Is there a gap in a qutrit chain with the move 00 ↔ 12 ↔ 21?

Each site of an infinite chain has the states |0⟩, |1⟩, |2⟩, and H = Σhᵢ, where hᵢ acts on 2 consecutive sites as 3P₁ + P₂, with orthogonal projectors on
P₁: 2|00⟩ + 3|12⟩ − |21⟩
P₂: the span of |01⟩, |02⟩, |20⟩
Bound Δ, the infimum of the positive spectrum over all finite defects and domain walls between zero-energy states.

All bounds are rounded outwards (lower ones down, upper ones up). The percentage width comes from the printed bounds, as does the percentage after “at least”, which is rounded down.

The moves conserve the count N(1) − N(2). Up to period 3, the repeating patterns on which no term acts are 1 and 2.

Upper bounds. H maps a finite defect in such patterns only to other shapes and positions of it, and any positive level among these is at least Δ (z is the Bloch phase per step, tried at ±1). A search of hundreds of defects for low levels gave these examples:
- …111 0 111… cannot move. On it H = 1.
- …222 1 222… and …222 00 222… form a closed class, which travels in steps of 1. On it 14H = [[30−9z−9z⁻¹,−6+18z⁻¹], [−6+18z,40]]. At z = 1 the lowest level is (13 − √85)/7 ≤ 0.5401.
- …111 2 111… and …111 00 111… form a closed class, which travels in steps of 1. On it 14H = [[30−9z−9z⁻¹,18−6z⁻¹], [18−6z,26]]. At z = 1 the lowest level is (19 − √193)/14 ≤ 0.364826.

On 3 sites, h₁+h₂ splits the strings on which it acts into connected classes:
000 012 021 120 210: [[24,18,−6,18,−6], [18,41,−9,0,0], [−6,−9,17,0,0], [18,0,0,41,−9], [−6,0,0,−9,3]]/14, characteristic polynomial (x − 1)(98x⁴ − 784x³ + 1685x² − 612x + 18), eigenvalues 0.0322, 0.412, 1, 3.11, …
001 100 112 121 211: [[26,0,0,18,−6], [0,12,18,−6,0], [0,18,27,−9,0], [18,−6,−9,30,−9], [−6,0,0,−9,3]]/14, characteristic polynomial x²(196x³ − 1372x² + 2691x − 1179), eigenvalues 0 (×2), 0.613, 2.57, 3.81
002 122 200 212 221: [[26,18,0,−6,0], [18,27,0,−9,0], [0,0,26,18,−6], [−6,−9,18,30,−9], [0,0,−6,−9,3]]/14, characteristic polynomial x(14x² − 47x + 21)(14x² − 65x + 39), eigenvalues 0, (47 − √1033)/28, (65 − √2041)/28, (47 + √1033)/28, (65 + √2041)/28
010 (and 5 more with this spectrum): 1
020 (and 2 more with this spectrum): 2

A short certificate, checked exactly, is M = 0.8{h₁,h₂} + 0.19{h₂,h₃} + 0.01{h₃,h₄} + 0.9{h₁,h₃} + 0.1{h₂,h₄} + {h₁,h₄} + ΣᵢΣ_P aᵢ(P) g(P) Pᵢ ≥ 0, where h = Σg(P) P:
projector | g | a₁, a₂, a₃, a₄ | g − Σa
P₁ | 3 | 1.4, 1.1, 0.2, 0.09 | 0.21
P₂ | 1 | 0.01, 0.58, 0.19, 0.01 | 0.21
The anticommutators have total weight 1 at each distance up to 3, as in H², and farther terms commute and have products ≥ 0. So the translates of M add up to at most H² − 0.21H, and Δ ≥ 0.21.

Lower bounds. Let εₘ be the least nonzero level of m consecutive terms with open ends. Terms more than 1 apart commute, so their products are ≥ 0, and ‖h‖ ≤ 3. Squaring the block and adding its translates, as Knabe did, then gives Δ ≥ (mεₘ − 3)/(m − 1), which no length below makes positive. More flexibly, a semidefinite program makes Σᵢⱼhᵢhⱼ/(m − |i − j|) − γΣhᵢ/m + Y⊗1 − 1⊗Y ≥ 0 on the block, where Y acts on the excited states of m − 1 terms, within each class of strings that they connect. Over all translates Y cancels and only distant products are missing, so H² ≥ γH and Δ ≥ γ.
m | largest matrix | εₘ ≥ | in the class of | unknowns in Y | γ | seconds
2 | 5 | 0.0322 | 000 | 4 | fails (≈ −1.2) | 0.02
3 | 15 | 0.00340 | 0010 | 40 | 0.3611 | 0.09
4 | 29 | 0.000373 | 00110 | 274 | 0.364825 | 0.2
5 | 87 | 0.00004 | 001110 | – | not run | 0.07
6 | 181 | 0.000004 | 0011110 | – | not run | 0.2

What mattered at m = 4. Each version of that inequality is limited by a worst block state (uncertified), whose products at distance 0, 1, … add up to about the best γ, in units of its energy. With Y = 0 it has <1, 3, 51, 46% of its energy on successive terms, whereas Y forces equal shares.
version | % of its energy in the leading parts of h | products by distance | γ
Y = 0 | P₂: 58, P₁: 42 | 1.840, −2.425, ≈0, ≈0 | none
no products beyond distance 1 | P₂: 63, P₁: 37 | 1.737, −1.737 | none
full | P₂: 68, P₁: 32 | 1.640, −1.275, ≈0, ≈0 | 0.364825

So 0.364825 ≤ Δ ≤ 0.364826, a width of under 0.001% of the upper bound. The level ε₆ ≤ 0.000005, with ≈0, ≈0, <1, 2, 51, 47% of its energy on successive terms, lies at least 99% below Δ: the ends put it inside the bulk gap.